A sum of squares for spinless fermions on an open chain of five sites

The c are fermion operators, and n = c†c. There are N particles. Enclose the lowest eigenvalue E₀ of
  (a) H = n₁n₂ + n₂n₃ + n₃n₄ + n₄n₅ − (2c†₁c₂ + 2c†₂c₃ + 2c†₃c₄ + 2c†₄c₅ + h.c.); N = 2
  (b) H = 2n₁n₂ + n₂n₃ + n₃n₄ + 2n₄n₅ − (3c†₁c₂ + c†₂c₃ + c†₃c₄ + 3c†₄c₅ + h.c.); N = 2

Bounds are rounded outwards (lower ones down, upper ones up). Unless stated otherwise, percentages come from the rounded numbers as printed.

(a) The aim is to write the energy as a constant plus squares A†A, whose means cannot be negative. H is unchanged by complex conjugation and the site permutation (1 5)(2 4). Average the ground state over the group that these generate, and write ≃ between operators that then have equal means. Then H ≃ −8c†₁c₂ − 8c†₂c₃ + 2n₁n₂ + 2n₂n₃. Take
  A₁ = 2c₁ − 3c₂ + 2c₃
    A₁†A₁ = 4n₁ + 9n₂ + 4n₃ − (6c†₁c₂ − 4c†₁c₃ + 6c†₂c₃ + h.c.) ≃ 4n₁ + 9n₂ + 4n₃ − 12c†₁c₂ + 8c†₁c₃ − 12c†₂c₃
  A₂ = 2c†₁ + 3c†₂ + 2c†₃
    A₂†A₂ = 17 − 4n₁ − 9n₂ − 4n₃ − (6c†₁c₂ + 4c†₁c₃ + 6c†₂c₃ + h.c.) ≃ 17 − 4n₁ − 9n₂ − 4n₃ − 12c†₁c₂ − 8c†₁c₃ − 12c†₂c₃
  A₃ = n₁n₂
    A₃² = n₁n₂
Let W = A₁†A₁ + A₂†A₂ + 6A₃², and compare it with the energy term by term:
operator | coefficient in W | in 3H
c†₁c₂ | −12 − 12 = −24 | −24
c†₂c₃ | −12 − 12 = −24 | −24
n₁n₂ | 6 | 6
n₂n₃ | 0 | 6
n₁ | 4 − 4 = 0 | 0
c†₁c₃ | 8 − 8 = 0 | 0
n₂ | 9 − 9 = 0 | 0
n₃ | 4 − 4 = 0 | 0
1 | 17 | 0
So 3H ≃ W − 17 + 6n₂n₃. As ⟨W⟩ ≥ 0 and products of n's have means in [0, 1] and the other terms in [−½, ½], E₀ ≥ −17/3 ≥ −5.6667.

For an upper bound, take the state (unnormalized; a ket lists its sites' occupations, and its own creation operators stand in the order of those sites):
  |11000⟩ + 3|10100⟩ + 5|10010⟩ + 4|10001⟩ + 3|01100⟩ + 6|01010⟩ + 5|01001⟩ + 3|00110⟩ + 3|00101⟩ + |00011⟩ on sites 1, 2, 3, 4 and 5, with ⟨c†₁c₂⟩ = ⟨c†₄c₅⟩ = 59/140, ⟨c†₂c₃⟩ = ⟨c†₃c₄⟩ = 9/35, ⟨n₁n₂⟩ = ⟨n₄n₅⟩ = 1/140, ⟨n₂n₃⟩ = ⟨n₃n₄⟩ = 9/140
This gives −8·(59/140) − 8·(9/35) = −38/7 from the hopping and 2·(1/140) + 2·(9/140) = 1/7 from the interaction. So ⟨H⟩ = −37/7 ≤ −5.2857.

Hence −5.6667 ≤ E₀ ≤ −5.2857, a gap of 7.0% of the energy that the trial state gains by hopping (5.429). Numerically (uncertified) E₀ ≈ −5.3002, so the lower bound has 96% of the slack. Of the unrounded lower bound's slack in the ground state, in shares rounded to add up, the squares in turn hold 23%, 38%, 5%, and the leftover terms 34%.

(b) Average as before. Then H ≃ −12c†₁c₂ − 4c†₂c₃ + 4n₁n₂ + 2n₂n₃. Take
  A₁ = c₁ − c₂
    A₁†A₁ = n₁ + n₂ − (c†₁c₂ + h.c.) ≃ n₁ + n₂ − 2c†₁c₂
  A₂ = c†₂ + c†₄ − n₃c†₂ − n₃c†₄
    A₂†A₂ = 2 − n₂ − 2n₃ − n₄ + n₂n₃ + n₃n₄ − (c†₂c₄ − n₃c†₂c₄ + h.c.) ≃ 2 − 2n₂ − 2n₃ − 2c†₂c₄ + 2n₂n₃ + 2n₃c†₂c₄
  A₃ = 10n₃ − 3c†₃c₂ − 3c†₃c₄ (a G condition, as squares of one-body operators are called)
    A₃†A₃ = 9n₂ + 100n₃ + 9n₄ − 9n₂n₃ − 9n₃n₄ − (30c†₂c₃ − 9c†₂c₄ + 30c†₃c₄ + 9n₃c†₂c₄ + h.c.) ≃ 18n₂ + 100n₃ − 120c†₂c₃ + 18c†₂c₄ − 18n₂n₃ − 18n₃c†₂c₄
  (Σn − 2) ≃ −2 + 2n₁ + 2n₂ + n₃, whose mean is 0
Let W = 164A₁†A₁ + 9A₂†A₂ + A₃†A₃ − 82(Σn − 2):
operator | in W | in 30H
c†₁c₂ | 164·(−2) = −328 | −360
c†₂c₃ | −120 | −120
n₁n₂ | 0 | 120
n₂n₃ | 9·2 − 18 = 0 | 60
n₁ | 164 − 82·2 = 0 | 0
n₂ | 164 + 9·(−2) + 18 − 82·2 = 0 | 0
n₃ | 9·(−2) + 100 − 82 = 0 | 0
c†₂c₄ | 9·(−2) + 18 = 0 | 0
n₃c†₂c₄ | 9·2 − 18 = 0 | 0
1 | 9·2 − 82·(−2) = 182 | 0
So 30H ≃ W − 182 − 32c†₁c₂ + 120n₁n₂ + 60n₂n₃. Thus E₀ ≥ (−182 − 16)/30 = −33/5 = −6.6.

For an upper bound, take the state:
  |10100⟩ + 4|10010⟩ + 4|10001⟩ + |01100⟩ + 4|01010⟩ + 4|01001⟩ + |00110⟩ + |00101⟩ on sites 1, 2, 3, 4 and 5, with ⟨c†₁c₂⟩ = ⟨c†₄c₅⟩ = 33/68, ⟨c†₂c₃⟩ = ⟨c†₃c₄⟩ = 2/17, ⟨n₁n₂⟩ = ⟨n₄n₅⟩ = 0, ⟨n₂n₃⟩ = ⟨n₃n₄⟩ = 1/68
This gives −12·(33/68) − 4·(2/17) = −107/17 from the hopping and 2·(1/68) = 1/34 from the interaction. So ⟨H⟩ = −213/34 ≤ −6.2647.

Hence −6.6 ≤ E₀ ≤ −6.2647, a gap of 5.3% of the energy that the trial state gains by hopping (6.294). Numerically E₀ ≈ −6.2768, so the lower bound has 96% of the slack. The squares hold 3%, 80%, 1%, and the leftover terms 16%.